Casimir inequalities for a spin-(½, 1, 1) Heisenberg strip with three sites, one square and one pendant spin per cell

Each cell n ∈ ℤ has spins aₙ, bₙ and cₙ of lengths ½, 1 and 1 (ħ = 1), and

H = Σₙ [aₙ·bₙ + aₙ·cₙ + cₙ·aₙ₊₂ + cₙ·cₙ₊₁].

Bound the ground-state energy per cell, e, in exact rationals by adding angular momenta.

Bounds and percentage ranges are rounded outwards (lower ends down, upper ends up). The gap and percentages come from the printed bounds.

Averaged over n, let x = ⟨aₙ·bₙ⟩, y = ⟨aₙ·cₙ + cₙ·aₙ₊₂⟩/2 and z = ⟨cₙ·cₙ₊₁⟩, so that e = x + 2y + z. A block here is two groups of spins, with one coupling inside each and one between them. The pairs in a group of total length A add up to [A(A + 1) − Σs(s + 1)]/2, and groups of lengths A ≥ B have a scalar product in [−B(A + 1), AB]. A block's lowest level, averaged over its images under the lattice's symmetries, is a linear inequality on the means, and a linear program combines these.

Single bonds give x ≥ −1, y ≥ −1 and z ≥ −2, so e ≥ −1 − 2 − 2 = −5.

Blocks of three spins:
- a₁·(b₁ + c₁) ≥ −½×(2 + 1), so x + y ≥ −3/2 (the last optimum had −2).
- a₃·(c₁ + c₃) ≥ −½×(2 + 1), so y ≥ −3/4 (was −1).
- c₂·(c₁ + c₃) ≥ −1×(2 + 1), so z ≥ −3/2 (was −2).
Then e = (x + y) + y + z ≥ −3/2 − 3/4 − 3/2 = −15/4 = −3.75. An optimal point is x = −3/4, y = −3/4, z = −3/2.

Blocks of four spins:
- a₃·(c₁ + b₃ + c₃) ≥ −½×(3 + 1), so x + 2y ≥ −2 (was −9/4).
Then e = (x + 2y) + z ≥ −2 − 3/2 = −7/2 = −3.5. An optimal point is x = −1, y = −1/2, z = −3/2. Such blocks of five or six gain nothing in x, y and z alone.

All two-group blocks of up to six among nine consecutive spins (ordered a₁, b₁, c₁, a₂, …), with 18 unknowns, stay at −7/2.

From above, take products of blocks in which two groups at full length are coupled to their least total spin. The projection theorem gives the moments, and a bond between blocks has their product. Periods of 1, 2 and 3 cells were searched.
- Single spins, repeated every two cells: point a₁, b₂, c₂ up and b₁, c₁, a₂ down. Then x = −1/2, y = −1/2 and z = −1, so e ≤ −5/2 = −2.5.
- Pairs: nothing lower was found.
- Up to five spins, repeated every two cells: couple b₁ + c₁ (spin 2) with a₁ to total spin 3/2, pointing up, so that, for example, ⟨a₁·b₁⟩ = −3/4, ⟨bᶻ₁⟩ = 9/10 and ⟨aᶻ₁⟩ = −3/10; likewise b₂ + c₂ with a₂, pointing down. Then x = −3/4, y = (−2×3/4 − 2×27/100)/4 = −51/100 and z = −81/100, so e ≤ −129/50 = −2.58.

Numerically, locally translation-invariant density matrices on 8 spins certify e ≥ −3.287 (0.7 s for the best cluster tried), and a matrix-product state of bond dimension 32 certifies e ≤ −3.140 (2 s). The gap between the rational bounds −7/2 and −129/50 is 0.920, about 29% of |e| ≈ 3.140. By the numerical bounds, the rational lower bound's own error is 23 to 40% of that gap.

The matrix-product state has x = −0.765, y = −0.557 and z = −1.261 (uncertified). Its excess over −7/2, which includes its own error, is the sum of each inequality's slack times its multiplier:

inequality | slack | multiplier | product
x + 2y ≥ −2 | 0.121 | 1 | 0.121
z ≥ −3/2 | 0.239 | 1 | 0.239

These products, from the rounded means, add up to 0.360.